Bottom of the lowest band, from local energies, in a monoclinic lattice with space group P2₁/c

A particle in the infinite continuum has H = −∇² + V, where

V = 2 C₁ − 2.5 C₂ − 2 C₃
C₁ = cos x
C₂ = sin x sin y
C₃ = cos(x − z) cos y

The coordinates are the phases bᵢ·r of the cell's reciprocal basis, so ∇² = ∂x² + 0.5∂x∂z + 1.25∂y² + 1.5∂z², with energies in units of ħ²b₁²/2m. Reciprocal vectors G = (h, j, l) have integer entries, and |G|² = h² + 0.5hl + 1.25j² + 1.5l². Bound the least energy E₀, which is measured from V's mean.

Bounds are rounded outwards (lower ones down, upper ones up). Percentages come from the printed numbers.

Term by term V ≥ −(2×1 + 2.5×1 + 2×1) = −6.5, and subdividing the cell proves V ≥ v = −4.11. To improve on E₀ ≥ −4.11, write H = (∇ + ∇S)†·(∇ + ∇S) + ε, with S real and periodic. Here ε = V + ∇²S − |∇S|² is the local energy of exp(−S). The first term is nonnegative and annihilates exp(−S), so min ε ≤ E₀ ≤ max ε (Barta).

Build S from C₁, C₂ and C₃. Each symmetrized wave C below has −∇²C = tC, so its coefficient in ∇Cᵢ·∇Cⱼ is that in CᵢCⱼ times (tᵢ + tⱼ − t)/2.

wave | t | size at most
C₁ | 1 | 1
C₂ | 2.25 | 1
C₃ | 3.25 | 1
C₄ = cos y cos z | 2.75 | 1
C₅ = cos 2x | 4 | 1
C₆ = cos 2y | 5 | 1
C₇ = sin 2x sin y | 5.25 | 1
C₈ = cos(2x − z) cos y | 5.75 | 1
C₉ = sin 2y sin z | 6.5 | 1
C₁₀ = cos(2x − 2z) | 8 | 1
C₁₁ = cos 2x cos 2y | 9 | 1
C₁₂ = sin(2x − z) sin 2y | 9.5 | 1
C₁₃ = cos(2x − 2z) cos 2y | 13 | 1

C₁² = 1/2 + (1/2) C₅, so |∇C₁|² = 1/2 − (1/2) C₅
C₁C₂ = (1/2) C₇, so ∇C₁·∇C₂ = −(1/2) C₇
C₁C₃ = (1/2) C₄ + (1/2) C₈, so ∇C₁·∇C₃ = (3/8) C₄ − (3/8) C₈
C₂² = 1/4 − (1/4) C₅ − (1/4) C₆ + (1/4) C₁₁, so |∇C₂|² = 9/16 − (1/16) C₅ + (1/16) C₆ − (9/16) C₁₁
C₂C₃ = (1/4) C₉ + (1/4) C₁₂, so ∇C₂·∇C₃ = −(1/8) C₉ − (1/2) C₁₂
C₃² = 1/4 + (1/4) C₆ + (1/4) C₁₀ + (1/4) C₁₃, so |∇C₃|² = 13/16 + (3/16) C₆ − (3/16) C₁₀ − (13/16) C₁₃

For S = s₁C₁ + s₂C₂ + s₃C₃, ε has mean −0.5 s₁² − 0.5625 s₂² − 0.8125 s₃², and its terms include C₁ times 2 − s₁, C₂ times −2.5 − 2.25 s₂ and C₃ times −2 − 3.25 s₃.

The coefficients 2, −10/9 and −8/13 would make ∇²S cancel V. Tuned for a term-by-term estimate, S = −0.6 C₂ − 0.61 C₃ gives
ε = −0.50483125 + 2 C₁ − 1.15 C₂ − 0.0175 C₃ + 0.0225 C₅ − 0.09226875 C₆ + 0.0915 C₉ + 0.06976875 C₁₀ + 0.2025 C₁₁ + 0.366 C₁₂ + 0.30233125 C₁₃.
The waves add up to at most 4.315 in size, so E₀ ≥ −4.82, which is no better than v.

Tuned for the true minimum, S = 0.58 C₁ − 0.54 C₂ − 0.44 C₃ gives
ε = −0.489525 + 1.42 C₁ − 1.285 C₂ − 0.57 C₃ + 0.1914 C₄ + 0.186425 C₅ − 0.054525 C₆ − 0.3132 C₇ − 0.1914 C₈ + 0.0594 C₉ + 0.0363 C₁₀ + 0.164025 C₁₁ + 0.2376 C₁₂ + 0.1573 C₁₃.
Subdivision proves −2.19 ≤ ε ≤ 2.1 everywhere.

Since min ε is concave in S, it can be maximized numerically, and then proved by subdivision. The listed waves join S in order of their terms' sizes in the last ε above. The shortfall is measured from the upper end of −1.6798 ≤ E₀ ≤ −1.6797, which Ritz's method and a Schur complement give in 513 fully symmetric functions (the ground state is positive, so it has that symmetry).

waves in S | rounded coefficients of C₁, C₂, C₃ | E₀ ≥ | relative shortfall | time
C₁, C₂ and C₃ | 0.58, −0.55, −0.43 | −2.19 | 30% | 78 ms
+ C₇, C₁₂ | 0.54, −0.46, −0.45 | −2.17 | 29% | 0.3 s
+ C₄, C₅, C₈ | 0.88, −0.62, −0.44 | −1.99 | 18% | 0.4 s
+ C₆, C₉, C₁₀, C₁₁, C₁₃ | 0.92, −0.72, −0.48 | −1.82 | 8.4% | 3.9 s
+ 13 more from the previous row's ε | 1.1, −0.80, −0.51 | −1.732 | 3.1% | 1.1 s

The dual of the first row minimizes the energy over densities subject only to the uncertainty relation ⟨−∇²⟩ ≥ (1/4) ⟨C₁⟩²/⟨1/2 − (1/2) C₅⟩ and those for other mixtures of C₁, C₂ and C₃. These means are uncertified:

mean of | relaxed density | ground state
C₁ | −0.71 | −0.66
C₂ | 0.21 | 0.25
C₃ | 0.44 | 0.25
−∇² | 0.65 | 0.77

Second-order perturbation theory gives −2²×(1/2)/1 − 2.5²×(1/4)/2.25 − 2²×(1/4)/3.25 ≈ −3.002, which is provably too low, by about 79% of |E₀|.